Two electrons in an elliptic quantum dot in a magnetic field

Two electrons in a trap with frequencies 1 and 1.2, and a magnetic field of cyclotron frequency 0.5, have the relative Hamiltonian H = p² + ¼[1.0625x² + 1.5025y²] − 0.25L + λ/r on ℝ², in oscillator units, with λ = 9 and L the angular momentum. E₁ ≤ E₂ ≤ … are its singlet levels that are even under inversion.

Bounds, including ρ, are rounded outwards (lower ones down, upper ones up), and the starting bound on E₁₃ is lowered by a further 0.001. Gaps come from the printed numbers.

At λ = 0 the modes have frequencies ½[√(2.2² + 0.5²) ∓ √(0.2² + 0.5²)], so the levels 0.85879(i + ½) + 1.39731(j + ½), with i + j even, begin with 1.1281 at (0, 0), 2.8456 at (2, 0), 3.3842 at (1, 1), 3.9227 at (0, 2), 4.5632 at (4, 0), 5.1017 at (3, 1), 5.6403 at (2, 2), 6.1788 at (1, 3), 6.2808 at (6, 0), 6.7173 at (0, 4), 6.8193 at (5, 1), 7.3578 at (4, 2) and 7.8964 at (3, 3). The tangent 9/r ≥ 13.5/2.64 − 4.5r²/2.64³ takes 0.97827 off each squared trap frequency, leaving modes 0.1181 and 0.8482. So E₁ ≥ 5.596 from 5.1136 + 0.5 × 0.1181 + 0.5 × 0.8482 and E₂ ≥ 5.832 from 5.1136 + 2.5 × 0.1181 + 0.5 × 0.8482.

Trial functions are rᵏ exp(ilθ) exp(−0.275r²), with θ the angle from the x axis and |l| ≤ k ≤ D, where the two lowest powers of l = 0 enter only as 1 + λr to keep ⟨H²⟩ finite. H sends rᵏ to (l² − k²)rᵏ⁻² + λrᵏ⁻¹ + (1.1k + 1.1 − 0.25l)rᵏ + (0.073125 − 0.11 cos²θ)rᵏ⁺², and between l = −2, 0 and 2, cos²θ has diagonal 1/2, 1/2, 1/2 and couplings 1/4 and 1/4.

Levels rise with λ, and if Eₙ₊₁ ≥ ρ, a state with mean η < ρ and variance σ² proves Eₙ ≥ η − σ²/(ρ − η). So start from E₁₃ ≥ 7.895, and raise λ while the Ritz value of E₁₂ (D = 28) stays under that.
λ | Ritz values just below η | η − σ²/(ρ − η) | from here on
1 | 6.59, 6.71, 7.10, 7.18 | 7.8356 − (4.1×10⁻²⁴)/(7.895 − 7.8356) | E₁₂ ≥ 7.835
2.5 | 7.03, 7.04, 7.48, 7.68 | 7.7343 − (3.2×10⁻²³)/(7.835 − 7.7343) | E₁₁ ≥ 7.734
2.5 | 6.27, 7.03, 7.04, 7.48 | 7.6753 − (1.7×10⁻²³)/(7.734 − 7.6753) | E₁₀ ≥ 7.675
2.75 | 5.58, 6.38, 7.11, 7.15 | 7.5955 − (2.0×10⁻²⁴)/(7.675 − 7.5955) | E₉ ≥ 7.595
3.5 | 5.82, 5.95, 6.71, 7.34 | 7.4743 − (2.6×10⁻²⁵)/(7.595 − 7.4743) | E₈ ≥ 7.474
3.75 | 5.59, 5.91, 6.08, 6.81 | 7.4099 − (1.7×10⁻²²)/(7.474 − 7.4099) | E₇ ≥ 7.409
5 | 5.17, 6.13, 6.34, 6.68 | 7.3405 − (2.8×10⁻²⁵)/(7.409 − 7.3405) | E₆ ≥ 7.34
6.25 | 5.24, 5.70, 6.64, 6.76 | 7.2377 − (1.6×10⁻²⁶)/(7.34 − 7.2377) | E₅ ≥ 7.237
7.25 | 5.67, 6.11, 7.04 | 7.0899 − (7.0×10⁻²⁵)/(7.237 − 7.0899) | E₄ ≥ 7.089
7.25 | 5.67, 6.11 | 7.0374 − (3.1×10⁻²⁶)/(7.089 − 7.0374) | E₃ ≥ 7.037
9 | 6.37 | 6.8056 − (1.0×10⁻²⁶)/(7.037 − 6.8056) | E₂ ≥ 6.805

At λ = 9, take ρ = 6.805. The same inequality, Temple's, now bounds E₁ from the unrounded η and σ². E₁'s gap is relative to its Coulomb shift 5.24.
D | functions | E₁ | σ² for E₁ | gap | time
4 | 12 | [6.302, 6.374] | 0.031 | 1.4% | 10 ms
6 | 24 | [6.3656, 6.3669] | 0.00053 | 0.025% | 10 ms
8 | 40 | [6.366709, 6.366725] | 6.7×10⁻⁶ | 0.00031% | 20 ms
12 | 84 | [6.366723422, 6.366723424] | 5.8×10⁻¹⁰ | 3.8×10⁻⁸% | 40 ms
Neither 2.8456 nor 5.832 could have served as Temple's ρ for E₁. E₁'s trial state has weights 0.0001, 0.0184, 0.6314, 0.3345, 0.0152, 0.0003 in l = −4, −2, 0, 2, 4, 6, and under 0.0001 in each other l.